Grand potential of free fermions on the checkerboard lattice at T = 1/2

The infinite checkerboard lattice has sites A and B in each cell (r₁,r₂). The bonds are A–A(1,0), A–B, A–B(1,0), A–B(0,−1), A–B(1,−1), B–B(0,1) and their translates, where a bare letter means cell 0. Spinless fermions hop with the one-particle matrix h, whose elements are −1 on every bond, with site energies 2 on A and 0 on B measured from the chemical potential. With Boltzmann's constant 1, bound W = 1/2 − T ln 2 − Ω, where Ω is the grand potential per site.

Bounds are rounded outwards (lower ones down, upper ones up), and the gaps between them come from the printed numbers. The factor by which the site weights grow is rounded up to a multiple of 1/2.

Over h's eigenvalues ε, Ω = ⟨ε⟩/2 − T⟨ln 2cosh(ε/2T)⟩. So W is the mean of g(x) = (1/2) ln cosh(√x) over the spectrum of x = h². As a sum of T ln(1 + x/ν²) over Matsubara frequencies ν, g has derivatives of alternating sign. The absolute entries of h map the site weights (4, 3) to (28, 22), at most 15/2 times as much, so x ≤ 225/4.

Summing the squares in a row of hᵏ gives the diagonal of h²ᵏ.
At A, h²: 2² + 6×1² = 10; h⁴: 10² + 4×2² + 14×1² = 130; h⁶: 24² + 2×17² + 4×12² + 4×3² + 16×2² + 18×1² = 1848; h⁸: 130² + 4×34² + 2×26² + 4×22² + 4×18² + 4×16² + 4×10² + 14×6² + 16×3² + 12×2² + 14×1² = 28242.
At B, h²: 6×1² = 6; h⁴: 6² + 4×2² + 14×1² = 66; h⁶: 4×12² + 2×9² + 9×4² + 4×3² + 10×2² + 18×1² = 976; h⁸: 66² + 2×38² + 2×34² + 4×24² + 4×22² + 6×18² + 8×10² + 16×6² + 16×3² + 6×2² + 14×1² = 17298.

For k = 0, 1, …, the moments mₖ = ⟨xᵏ⟩ begin 1, 8, 98, 1412, 22770, 402428, 7680920, 156169616. The means of (225/4 − x)xᵏ begin 193/4, 352, 8201/2, 56655, 1756769/2, 14955655.

A Gauss, Radau or Lobatto rule replaces the spectrum by a few weighted nodes with the same moments up to order K, fixing none, one or both ends of x's range as nodes. The others are the roots of a polynomial that is orthogonal under the weight which vanishes at those ends. The rule integrates a Hermite interpolant of g, whose remainder has one sign, so rules with a node at 0 give lower bounds and the others upper bounds.
K = 1: Lobatto gives (193/225) g(0) + (32/225) g(225/4), so W ≥ 0.484.
   Gauss gives g(8), so W ≤ 1.070.
K = 2: Radau gives (17/49) g(0) + (32/49) g(49/4), so W ≥ 0.916.
   Radau gives 0.9856 g(1408/193) + 0.01439 g(225/4) ≈ 0.992 + 0.049, so W ≤ 1.041.
K = 3: Lobatto gives 0.3206 g(0) + 0.6775 g(8201/704) + 0.001916 g(225/4) ≈ 0 + 0.9217 + 0.0065, so W ≥ 0.928.
   Gauss, from the roots of 17x² − 314x + 846, gives 0.6036 g(3.275) + 0.39637 g(15.196) ≈ 0.3450 + 0.6353, so W ≤ 0.981.
K = 4: Radau, from the roots of 423x² − 10946x + 59429, gives 0.2240 g(0) + 0.5846 g(7.751) + 0.1914 g(18.13) ≈ 0 + 0.612 + 0.341, so W ≥ 0.953.
   Radau, from the roots of 591561x² − 10321822x + 25027678, gives 0.56344 g(2.9101) + 0.4362 g(14.54) + 0.0003237 g(225/4) ≈ 0.2945 + 0.6806 + 0.0011, so W ≤ 0.977.
K = 5: Lobatto, from the roots of x² − 24.5736x + 125.310, gives 0.21235 g(0) + 0.55966 g(7.222) + 0.22793 g(17.35) + 5.8406×10⁻⁵ g(225/4) ≈ 0 + 0.559 + 0.396 + 0.0002, so W ≥ 0.955.
   Gauss, from the roots of 13315x³ − 443024x² + 3689493x − 4900372, gives 0.3985 g(1.633) + 0.51807 g(10.837) + 0.08341 g(20.80) ≈ 0.1314 + 0.6735 + 0.1613, so W ≤ 0.967.

Gaps are relative to the last row's midpoint, W ≈ 0.962, and some odd K are skipped.
K | W ≥ | W ≤ | gap/W
6 | 0.9602 | 0.9655 | 0.55%
7 | 0.9605 | 0.9630 | 0.26%
8 | 0.9616 | 0.9629 | 0.14%
10 | 0.96194 | 0.96223 | 0.030%
12 | 0.962028 | 0.962098 | 0.0073%
14 | 0.962047 | 0.962066 | 0.0020%
16 | 0.9620522 | 0.9620573 | 0.00053%
18 | 0.9620536 | 0.9620549 | 0.00014%
19 | 0.96205369 | 0.96205436 | 7.0×10⁻⁵%
These rules and 20 exact moments took 0.2 s. The high-temperature series begins 2 − 49/12 + 706/45 − 4301/56 ≈ −63.20, with growing terms. At K = 8, knowing only x ≤ 225/2 gives W ≤ 0.9629, and having no ceiling W ≤ 0.9630, which multiply the gap by 1.0 and 1.1.

Now reverse the hopping's sign on the A–B(0,−1) bonds.
At A, h²: 2² + 6×1² = 10; h⁴: 10² + 3×4² + 2×2² + 14×1² = 170; h⁶: 36² + 2×23² + 18² + 16² + 12² + 3×6² + 2×5² + 6×4² + 4×3² + 6×2² + 16×1² = 3408.
At B, h²: 6×1² = 6; h⁴: 6² + 4² + 2×2² + 14×1² = 74; h⁶: 18² + 16² + 12² + 2×11² + 8² + 6² + 2×5² + 2×4² + 4×3² + 10×2² + 16×1² = 1240.
The moments become 1, 8, 122, 2324, 49202, 1103148, …, first differing at m₂. With the same K for both models, it takes K = 4 to prove that this raises Ω, by W ≤ 0.935 against the old bound, W ≥ 0.953.